Do 6gδ and 6hδ cross in Li²⁺ beside an antiproton?

An electron in ℝ³ has H = −½Δ − 3/r_A + 1/r_B in atomic units, with A and B fixed R apart. In ξ = (r_A+r_B)/R and η = (r_B−r_A)/R, the level 6gδ has axial angular momentum m = 2, one node in ξ and 2 nodes in η, and 6hδ has m = 2, no node in ξ and 3 nodes in η (the names are those of the united atom). Are their energies E(R) ever equal?

Bounds are rounded outwards (lower ones down, upper ones up). The column "apart by at least" and the percentage come from the printed bounds.

6gδ starts from charge 2's 6g as −1/18 + (6.413×10⁻⁵)R². At large R, 6gδ becomes A's n = 6 parabolic state with n₁ = 1, n₂ = 2, at −1/8. There it is about −1/8 + 1/R + 3/R².
6hδ starts from charge 2's 6h as −1/18 + (5.180×10⁻⁵)R². At large R, 6hδ becomes A's n = 6 parabolic state with n₁ = 0, n₂ = 3, at −1/8. There it is about −1/8 + 1/R + 9/R².
These series put 6hδ lower at small R and 6gδ lower at large R.

With E = −2p²/R², 2r_Ar_B(H−E) is the sum of X = −∂(ξ²−1)∂ + 4/(ξ²−1) + p²(ξ²−1) − 2Rξ on ξ > 1 and Y = −∂(1−η²)∂ + 4/(1−η²) + p²(1−η²) − 4Rη on |η| < 1. 6hδ pairs X's lowest eigenvalue α with Y's fourth β, and 6gδ the second with the third. As α + β grows with p and vanishes at the level, a level is above a trial energy exactly when its α + β > 0 there. On Laguerre and Legendre series, X and Y are diagonal plus a sum of squares. Dropping the squares beyond a cut gives exact floors under α and β, and zeroing the coefficients beyond it gives ceilings.
At R = 2 and p = 0.3327, 6hδ has α ≤ −30.229 and β ≤ 30.224, so α + β ≤ −0.005; 6gδ has α ≥ −20.210 and β ≥ 20.215, so α + β ≥ 0.005. So 6hδ < −2(0.3327/2)² < 6gδ.
At R = 3 and p = 0.4981, 6hδ has α ≥ −30.484 and β ≥ 30.493, so α + β ≥ 0.009; 6gδ has α ≤ −20.444 and β ≤ 20.433, so α + β ≤ −0.011. So 6gδ < −2(0.4981/3)² < 6hδ.
Hence they cross between 2 and 3. At 3, cuts at N Laguerre and L Legendre terms give:
N | L | 6gδ | 6hδ | apart by at least | time
3 | 5 | [−0.0698, −0.0459] | [−0.0592, −0.0526] | overlap | 10 ms
4 | 7 | [−0.0648, −0.0544] | [−0.0552, −0.0550] | overlap | 10 ms
5 | 7 | [−0.0610, −0.0551] | [−0.0552, −0.0551] | overlap | 10 ms
6 | 7 | [−0.0578, −0.0551] | [−0.0552, −0.0551] | overlap | 10 ms
7 | 7 | [−0.0551583, −0.0551580] | [−0.0551222, −0.0551170] | 0.0000358 | 10 ms
7 | 9 | [−0.0551581, −0.0551580] | [−0.0551174, −0.0551173] | 0.0000406 | 10 ms

Bisecting [2, 3], with cuts that enclose each level to 1/30 of their difference before rounding:
R | 6hδ | 6gδ | lower | N, L (each the larger of the two levels')
2.5 | [−0.0552451, −0.0552450] | [−0.0552415, −0.0552414] | 6hδ | 9, 8
2.8 | [−0.055171, −0.055170] | [−0.055190, −0.055189] | 6gδ | 8, 8
2.6 | [−0.0552210, −0.0552208] | [−0.0552236, −0.0552234] | 6gδ | 8, 8
2.55 | [−0.05523307, −0.05523304] | [−0.05523240, −0.05523238] | 6hδ | 8, 8
2.58 | [−0.0552259, −0.0552257] | [−0.0552271, −0.0552270] | 6gδ | 8, 8
2.56 | [−0.055230635, −0.055230634] | [−0.055230600, −0.055230599] | 6hδ | 8, 9
2.57 | [−0.05522822, −0.05522821] | [−0.05522882, −0.05522881] | 6gδ | 8, 9
2.565 | [−0.05522943, −0.05522942] | [−0.05522971, −0.05522970] | 6gδ | 8, 9
A crossing lies in [2.56, 2.565], a range of 0.20%. The product RE falls as R grows, by the virial theorem, so the energy there is between 2.565×(−0.05523)/2.56 ≥ −0.05534 and 2.56×(−0.05523)/2.565 ≤ −0.05512, using long cuts for 6hδ's floor at 2.565 and its ceiling at 2.56.

There, uncertified, 6hδ has kinetic energy 0.05461, ⟨ξ⟩ = 13.0 and ⟨η⟩ = −0.05 in its eigenfunctions of X and Y, and 6gδ has 0.05477, 10.7 and −0.03, so the slopes differ by 0.00016/2.56 ≈ 6.3×10⁻⁵. Both have m = 2, yet the non-crossing rule fails, because α is a further conserved quantity: about −30.4 for 6hδ and −20.3 for 6gδ.

Since RE falls, on a stretch [x, y] the difference 6hδ − 6gδ is at least (y × 6hδ's floor at y − x × 6gδ's ceiling at x)/y:
on [5.89, 6], (5.89×0.0555 − 6×0.0542)/6 ≥ 0.000282;
on [5.79, 5.89], (5.79×0.0555 − 5.89×0.0543)/5.89 ≥ 0.000257;
on [5.69, 5.79], (5.69×0.0554 − 5.79×0.0543)/5.79 ≥ 0.000143;
on [5.597, 5.69], (5.597×0.0554 − 5.69×0.0543)/5.69 ≥ 0.000194;
on [5.51, 5.597], (5.51×0.0554 − 5.597×0.0544)/5.597 ≥ 0.000138;
on [5.429, 5.51], (5.429×0.0553 − 5.51×0.0544)/5.51 ≥ 8.70×10⁻⁵;
on [5.354, 5.429], (5.354×0.0553 − 5.429×0.0544)/5.429 ≥ 0.000136;
on [3, 3.0002], (3×0.055158 − 3.0002×0.055118)/3.0002 ≥ 3.63×10⁻⁵.
With 245 more such stretches, not shown, that excludes a crossing from 3 to 6.